¹⁷O in the p1/2–s1/2–d5/2 shell model with a Gaussian force, spin 1/2

¹⁷O is modelled as two protons and three neutrons outside an inert ¹²C core, in the finite basis of the orbits 0p1/2, 1s1/2 and 0d5/2 at ε = 0, 3.1 and 3.9 MeV. They interact only through the force v exp(−r₁₂²/(0.8 b)²), for oscillator orbitals of length b, with v = −48, −32, 16 and 80 MeV in triplet-even, singlet-even, triplet-odd and singlet-odd states. Bound E, the lowest of the 83 levels with spin I = 1/2 and either parity.

Bounds are rounded outwards (lower ones down, upper ones up). Gaps come from the printed numbers.

Diagonal elements of the interaction V, in MeV:
p1/2–p1/2, J = 0, 1: −0.91, −1.94
p1/2–s1/2, J = 0, 1: −2.72, −0.88 (T = 0) and 0.56, −0.23 (T = 1)
p1/2–d5/2, J = 2, 3: −2.29, −1.80 (T = 0) and 0.40, −0.81 (T = 1)
s1/2–s1/2, J = 0, 1: −1.65, −2.47
s1/2–d5/2, J = 2, 3: 0.20, −2.08 (T = 0) and −0.70, 0.34 (T = 1)
d5/2–d5/2, J = 0…5: −1.64, 0.02, −0.29, −0.71, −0.10, −2.24
Between J = 0 pairs in p1/2, s1/2, d5/2, V ≈ [−0.91, −0.35, −1.45; −0.35, −1.65, −0.61; −1.45, −0.61, −1.64].

Average over all determinants of protons (p1/2)², neutrons (p1/2)² (s1/2)¹. Pair counts times means of the unrounded V, isospin 0 then 1, are 3·(−1.936) + 3·(−0.913) for p1/2–p1/2 and 1·(−1.343) + 3·(−0.035) for p1/2–s1/2. With Σε = 3.1, this centroid, taken without regard to spin, is −6.90.

H is the sum over 10 pairs of V + (ε₁ + ε₂)/4, whose lowest eigenvalues, with their (J, T), are at least −2.672 (1⁺, 0), −2.073 (0⁺, 1), −1.946 (0⁻, 0) and −1.313 (2⁻, 0). So E ≥ 10·(−2.672) ≥ −26.72. By Sasaki's bound one pair state holds at most (5 − 1)/2 = 2 pairs, so filling the multiplets gives E ≥ 6·(−2.672) + 4·(−2.073) ≥ −24.33.

Minimizing ⟨H⟩ over two-body density matrices that obey necessary conditions gives a lower bound. Coupled to good angular momentum, the matrix has 30 entries, with ⟨I²⟩ = 3/4 and ⟨T²⟩ ≥ 3/4. D, Q and G require ⟨O†O⟩ ≥ 0 for O = aa, a†a† and a†a, and T1 and T2 require ⟨O†O + OO†⟩ ≥ 0 for a†a†a† and a†a†a, in blocks labelled by the rank, parity and isospin of O. Where a row's optimum clearly violates a block not yet imposed, one is named.
conditions | blocks, largest size | E ≥ | gap | violated eigenvalue | time
D | 16, 3 | −19.71 | 667% | G(1⁺, 0): −0.92 | 10 ms
DQ | 32, 3 | −19.71 | 667% | G(1⁺, 0): −0.92 | 20 ms
DG | 36, 3 | −11.22 | 159% | T2(3/2⁻, 1/2): −0.068 | 30 ms
DQG | 52, 3 | −11.22 | 159% | T2(3/2⁻, 1/2): −0.068 | 40 ms
+T1 | 75, 8 | −11.22 | 159% | T2(3/2⁻, 1/2): −0.068 | 50 ms
+T2 | 102, 24 | −10.63 | 123% | – | 0.1 s
From above, diagonalization in the better parity sector (377 states, 40 ms) gives −8.57. So −10.63 ≤ E ≤ −8.57 MeV, with the lower bound from the +T2 row, whose own certificate isn't printed. Gaps to that upper bound are shares of 1.67 MeV, the trial state's gain below the centroid.

In the trial state, the DQG certificate's squares make up its gap of 2.65 MeV (G 91%, D 9%). Of its 20 G blocks, these matter most. Listed, from unrounded values, are the lowest eigenvalue at the DQ optimum, the MeV lost if the block is dropped, its squares' value in the trial state, and the main transitions in its leading square.
block | eigenvalue | loss | value | transitions
(3⁻, 0) | −0.31 | 0.64 | 0.15 | 88% d5/2→p1/2, 12% p1/2→d5/2
(1⁺, 0) | −0.92 | 0.50 | 0.69 | 73% s1/2→s1/2, 20% d5/2→d5/2, 7% p1/2→p1/2
(1⁺, 1) | −0.29 | 0.31 | 0.70 | 61% p1/2→p1/2, 26% d5/2→d5/2, 13% s1/2→s1/2
(1⁻, 0) | −0.55 | 0.23 | 0.11 | 96% s1/2→p1/2
(2⁻, 0) | −0.10 | 0.23 | 0.05 | 98% d5/2→p1/2
(2⁻, 1) | −0.04 | 0.16 | 0.20 | 94% d5/2→p1/2, 6% p1/2→d5/2
(2⁺, 0) | −0.16 | 0.057 | 0.46 | 61% s1/2→d5/2, 39% d5/2→s1/2
(0⁻, 1) | −0.21 | 0.016 | 0.03 | 95% s1/2→p1/2, 5% p1/2→s1/2

The orbits' occupations (uncertified), and the number of pairs in the fullest J = 0 isotriplet:
optimum | p1/2 | s1/2 | d5/2 | pairs
DQ | 3.46 | 0.40 | 1.14 | 6.00
DQG | 3.39 | 0.27 | 1.34 | 2.80
+T1 | 3.39 | 0.27 | 1.34 | 2.80
+T2 | 3.55 | 0.23 | 1.22 | 2.73
diagonalization | 3.66 | 1.02 | 0.32 | 2.70

The lowest level of each of these spins, with the same H, has these two lower bounds and upper bound:
I | DQG | +T2 | E ≤
1/2 | −11.22 | −10.63 | −8.57
3/2 | −11.02 | −10.43 | −3.92
5/2 | −10.64 | −9.98 | −8.94
7/2 | −10.06 | −9.12 | −4.31
9/2 | −9.12 | −7.77 | −4.77
11/2 | −7.55 | −5.97 | −4.23
13/2 | −5.48 | −3.67 | 0.24
These figures can't order I = 1/2, 3/2 or 7/2 against I = 5/2. Above the I = 5/2 level, I = 9/2 lies at 1.17 to 5.21, I = 11/2 lies at 2.97 to 5.75 and I = 13/2 lies at 5.27 to 10.22 MeV.